Building the Kantorovich potential of three electrons on 13 sites of a honeycomb lattice

A finite lattice model has three electrons, at most one per site. Along two unit vectors at 60°, the sites are A (1,0), B (1,1), C (0,2), D (2,2), E (3,2), F (0,3), G (1,3), H (3,3), J (4,3), K (1,4), L (2,4), M (0,5), P (2,5):

  A
   B
  C   D E
   F G   H J
      K L
     M   P

The screened pair energy 100 exp(−r/5)/r is rounded to w = 82, 41, 34, 22, 18, 14, 13, 11, 10, 9, 7, 6 at squared distances r² = 1, 3, 4, 7, 9, 12, 13, 16, 19, 21, 27, 31. The mean occupations are ρ = A 0.2, B 0.2, C 0.2, D 0.2, E 0.2, F 0.2, G 0.4, H 0.2, J 0.2, K 0.2, L 0.2, M 0.4, P 0.2. A plan is a mixture of configurations (lists of occupied sites) with these means, and V is the least mean repulsion of any plan. No quantum state with these occupations has less.

The pair energies are
   B  C  D  E  F  G  H  J  K  L  M  P
A 82 41 22 14 22 18 10  7 11  9  9  6
B    82 41 22 41 34 14 10 18 13 13  9
C       34 18 82 41 13  9 22 14 18 10
D          82 41 82 41 22 41 34 22 18
E             22 41 82 41 34 41 18 22
F                82 18 11 41 22 34 14
G                   34 18 82 41 41 22
H                      82 41 82 22 41
J                         22 41 14 34
K                            82 82 41
L                               41 82
M                                  34

Given any potential u on the sites, call a configuration's repulsion minus its sum of u its net energy. If c is the lowest of the 286 net energies, averaging gives V ≥ c + Σ u_i ρ_i. Start from the potential of ρ less the one unit of charge nearest the site (its own first), rounded: u = A 22, B 36, C 39, D 59, E 50, F 52, G 66, H 50, J 29, K 71, L 59, M 45, P 38. The lowest are BJK, CEK, CJK, with c = 50 − 36 − 29 − 71 = −86, so V ≥ −86 + 145.4 = 59.4.

If every lowest configuration has at most k electrons in a set S, but ρ(S) > k, raising u on S by δ gains δ(ρ(S) − k), until a fuller configuration ties. Each step scans many sets for an S with a large gain. It lists the configurations that are lowest, then one that ties with them soonest and its present net energy.
1. S = DFGM has ρ = 1.2 but gets none from BJK, CEK, CJK. BHM has 1 there, at 49 − 36 − 50 − 45 = −82, so δ = 4. Now u = (22, 36, 39, 63, 50, 56, 70, 50, 29, 71, 59, 49, 38), c = −86, V ≥ 64.2.
2. S = DG has ρ = 0.6 but gets none from BHM, BJK, CEK, CJK, EFP. AGP has 1 there, at 46 − 22 − 70 − 38 = −84, so δ = 2. Now u = (22, 36, 39, 65, 50, 56, 72, 50, 29, 71, 59, 49, 38), c = −86, V ≥ 65.4.
3. S = FGKM has ρ = 1.2 but gets 1 from AGP, BHM, BJK, CEK, CJK, DFP, EFP. FJK has 2 there, at 74 − 56 − 29 − 71 = −82, so δ = 4. Now u = (22, 36, 39, 65, 50, 60, 76, 50, 29, 75, 59, 53, 38), c = −90, V ≥ 66.2.
4. S = CDGLM has ρ = 1.4 but gets at most 1 from AGP, BHM, BJK, CEK, CJK, DFP, EFP, FJK. AGL has 2 there, at 68 − 22 − 76 − 59 = −89, so δ = 1. Now u = (22, 36, 40, 66, 50, 60, 77, 50, 29, 75, 60, 54, 38), c = −91, V ≥ 66.6.
5. S = FGKM has ρ = 1.2 but gets 1 from AGL, AGP, BHM, CEK, CHM, CJK, DFP, DJM. EFM has 2 there, at 74 − 50 − 60 − 54 = −90, so δ = 1. Now u = (22, 36, 40, 66, 50, 61, 78, 50, 29, 76, 60, 55, 38), c = −92, V ≥ 66.8.

No set is short now, yet the lowest configurations still can't be mixed into ρ. Maximizing over all potentials at once, a linear program, gives u = (20, 39, 42, 67, 50.5, 62, 82, 48.5, 29.5, 70, 54.5, 50, 32.5), c = −88.5 and V ≥ 67.4. Its lowest configurations do yield a plan, which attains that bound:
probability | configuration | repulsion | sum of u
0.2 | AGL | 18 + 9 + 41 = 68 | 156.5
0.2 | BHM | 14 + 13 + 22 = 49 | 137.5
0.2 | CEK | 18 + 22 + 34 = 74 | 162.5
0.2 | DFP | 41 + 18 + 14 = 73 | 161.5
0.2 | GJM | 18 + 41 + 14 = 73 | 161.5
Hence V = 0.2·68 + 0.2·49 + 0.2·74 + 0.2·73 + 0.2·73 = 67.4, which is 77.36 below the mean field, Σ_{i<j} w_ij ρ_i ρ_j = 144.76. Relative to that 77.36, the gap was 10% initially, 4.1% after step 1, 1.6% after step 3, 1.0% after step 4 and 0.78% after step 5.

An error in the potential leaves the bound valid, at this price:
change | a lowest configuration | change in c | change in Σ u_i ρ_i | loss
u_G + 5 | AGH | −5 | 2 | 3
u_G − 5 | BHM | 0 | −2 | 2
u_B + 5 | BGJ | −5 | 1 | 4
u_B − 5 | AGH | 0 | −1 | 1
u_E + 5 | CEK | −5 | 1 | 4
u_E − 5 | AGH | 0 | −1 | 1
u_J + 5 | AGJ | −5 | 1 | 4
u_J − 5 | AGH | 0 | −1 | 1